Bounds on BeLiH⁶⁺ (line, R = 0.6 bohr) carried over from other molecules

Two electrons move in the continuum around fixed nuclei: Li, Be and H lie on a line in that order, with spacing R, where R = 0.6. In atomic units Ĥ = h₁ + h₂ + 1/r₁₂, with h = −∇²/2 − 3/r_Li − 4/r_Be − 1/r_H. Energies omit the nuclear repulsion, 4/0.6 + 12/0.6 + 3/1.2 ≈ 29.167. The point group is C∞v, of whose rotations about the z axis only multiples of 45° are used to sort the states. How well do certified results for other charges and sizes bound the energy E of its lowest singlet and triplet, with no new integral?

Bounds are rounded outwards (lower ones down, upper ones up), with L/κ and its weighted sum rounded down and the cost of missing charge up. Percentages come from the printed numbers.

Let another molecule have the certified lower bound L, and fit on some of these centres when enlarged κ times. Scaling gives κT − ΣZ/r + 1/r₁₂ ≥ L/κ with its charges Z, where T is the kinetic energy. From a library of solved molecules of comparable charge and size, a linear program picks some, with weights w that use no more repulsion than Ĥ has (Σw ≤ 1), and leave a share t = 1 − Σwκ ≥ 0 of T. If charges totalling z are missing once w is rounded down, they and tT are bounded like a hydrogenic atom, which costs z²/t for singlets and 5z²/(8t) for triplets. Then E is at least Σ wL/κ less that cost. Each row names a molecule, its charges and the centres that it is put on, and κ is the first two centres' distance here over that in the molecule (rounded up if irrational).

singlets of diatomics | L | κ | Z at Li | Z at Be | Z at H | L/κ | w
LiHe³⁺ (3, 2) on Be, Li | −11.675 | 0.6/1 = 0.6 | 2 | 3 | 0 | −19.459 | 10/27
BBe⁷⁺ (5, 4) on Be, Li | −37.206 | 0.6/0.6 = 1 | 4 | 5 | 0 | −37.206 | 2/9
BBe⁷⁺ (5, 4) on Be, H | −37.206 | 0.6/0.6 = 1 | 0 | 5 | 4 | −37.206 | 1/9
CBe⁸⁺ (6, 4) on Be, Li | −54.199 | 0.6/0.4 = 1.5 | 4 | 6 | 0 | −36.133 | 11/54
C₂¹⁰⁺ (6, 6) on Li, H | −50.861 | 1.2/0.8 = 1.5 | 6 | 0 | 6 | −33.908 | 5/54
weighted sum |  | 1 | 3 | 4 | 1 | −30.1091 | 1

No charge is missing, so E ≥ −30.1091.

singlets of up to three centres | L | κ | Z at Li | Z at Be | Z at H | L/κ | w
He₂H³⁺ (2, 2, 1) on Li, Be, H | −8.087 | 0.6/1.25 = 0.48 | 2 | 2 | 1 | −16.848 | 5/48
LiHeH⁴⁺ (2, 3, 1) on Li, Be, H | −14.872 | 0.6/0.8 = 0.75 | 2 | 3 | 1 | −19.830 | 1/3
Li₂He⁶⁺ (3, 3, 2) on Li, Be, H | −18.027 | 0.6/1 = 0.6 | 3 | 3 | 2 | −30.045 | 0.125
Be₂Li⁹⁺ (4, 4, 3) on Li, Be, H | −42.187 | 0.6/0.5 = 1.2 | 4 | 4 | 3 | −35.156 | 5/48
CBe⁸⁺ (6, 4) on Be, Li | −54.199 | 0.6/0.4 = 1.5 | 4 | 6 | 0 | −36.133 | 1/3
weighted sum |  | 1 | 3 | 4 | 1 | −27.8271 | 1

No charge is missing, so E ≥ −27.8271. From above, the library's best singlet trial function for this shape, that of LiHeH⁴⁺ (2, 3, 1) on Li, Be, H, with κ = 0.75, has T ≤ 8.108, 1/r₁₂ ≤ 1.642 and Σ1/r ≥ 2.999 at Li, 5.453 at Be and 2.261 at H, so E ≤ 8.108/0.75² + (1.642 − 3·2.999 − 4·5.453 − 2.261)/0.75 ≤ −27.489.

triplets of diatomics | L | κ | Z at Li | Z at Be | Z at H | L/κ | w
LiHe³⁺ (3, 2) on Be, Li | −9.863 | 0.6/1 = 0.6 | 2 | 3 | 0 | −16.439 | 10/27
BBe⁷⁺ (5, 4) on Be, Li | −32.201 | 0.6/0.6 = 1 | 4 | 5 | 0 | −32.201 | 2/9
BBe⁷⁺ (5, 4) on Be, H | −32.201 | 0.6/0.6 = 1 | 0 | 5 | 4 | −32.201 | 1/9
CBe⁸⁺ (6, 4) on Be, Li | −43.030 | 0.6/0.4 = 1.5 | 4 | 6 | 0 | −28.687 | 11/54
C₂¹⁰⁺ (6, 6) on Li, H | −49.728 | 1.2/0.8 = 1.5 | 6 | 0 | 6 | −33.152 | 5/54
weighted sum |  | 1 | 3 | 4 | 1 | −25.7355 | 1

No charge is missing, so E ≥ −25.7355.

triplets of up to three centres | L | κ | Z at Li | Z at Be | Z at H | L/κ | w
He₂H³⁺ (2, 2, 1) on Li, Be, H | −7.321 | 0.6/1.25 = 0.48 | 2 | 2 | 1 | −15.253 | 0.26
BeLiHe⁷⁺ (3, 4, 2) on Li, Be, H | −23.147 | 0.6/0.8 = 0.75 | 3 | 4 | 2 | −30.863 | 2/33
BLiH⁷⁺ (3, 5, 1) on Li, Be, H | −30.675 | 0.6/0.5 = 1.2 | 3 | 5 | 1 | −25.563 | 9/22
Be₂H⁷⁺ (4, 4, 1) on Li, Be, H | −29.854 | 0.6/0.5 = 1.2 | 4 | 4 | 1 | −24.879 | 9/44
CBe⁸⁺ (6, 4) on Be, Li | −43.030 | 0.6/0.4 = 1.5 | 4 | 6 | 0 | −28.687 | 2/33
weighted sum |  | 6858/6875 | 4933/1650 | 6583/1650 | 3283/3300 | −23.1214 | 3283/3300

With z = 17/1650 + 17/1650 + 17/3300 and t = 17/6875, E ≥ −23.1214 − 0.1677 = −23.2891. From above, the library's best triplet trial function for this shape, that of BLiH⁷⁺ (3, 5, 1) on Li, Be, H, with κ = 1.2, has T ≤ 22.562, 1/r₁₂ ≤ 1.562 and Σ1/r ≥ 5.458 at Li, 7.023 at Be and 3.305 at H, so E ≤ 22.562/1.2² + (1.562 − 3·5.458 − 4·7.023 − 3.305)/1.2 ≤ −22.839.

Solving this system directly shows the losses. In brackets is each bound's distance from the direct upper bound, relative to the ionization energy (the ion's ground energy, from a separate trial function, less this level's upper bound: −14.972 + 27.589 = 12.617 for ¹Σ⁺, −14.972 + 22.941 = 7.969 for ³Σ⁺):

spin | direct enclosure | direct, without electron repulsion | carried lower bounds | carried upper bound
singlet | [−27.5892380, −27.5892049] | −29.952 (19%) | −30.1091 (20%), −27.8271 (1.9%) | −27.489 (0.79%)
triplet | [−22.941440, −22.941327] | −24.297 (17%) | −25.7355 (35%), −23.2891 (4.4%) | −22.839 (1.3%)

The carried bounds alone put the triplet at least 4.1999 above the singlet.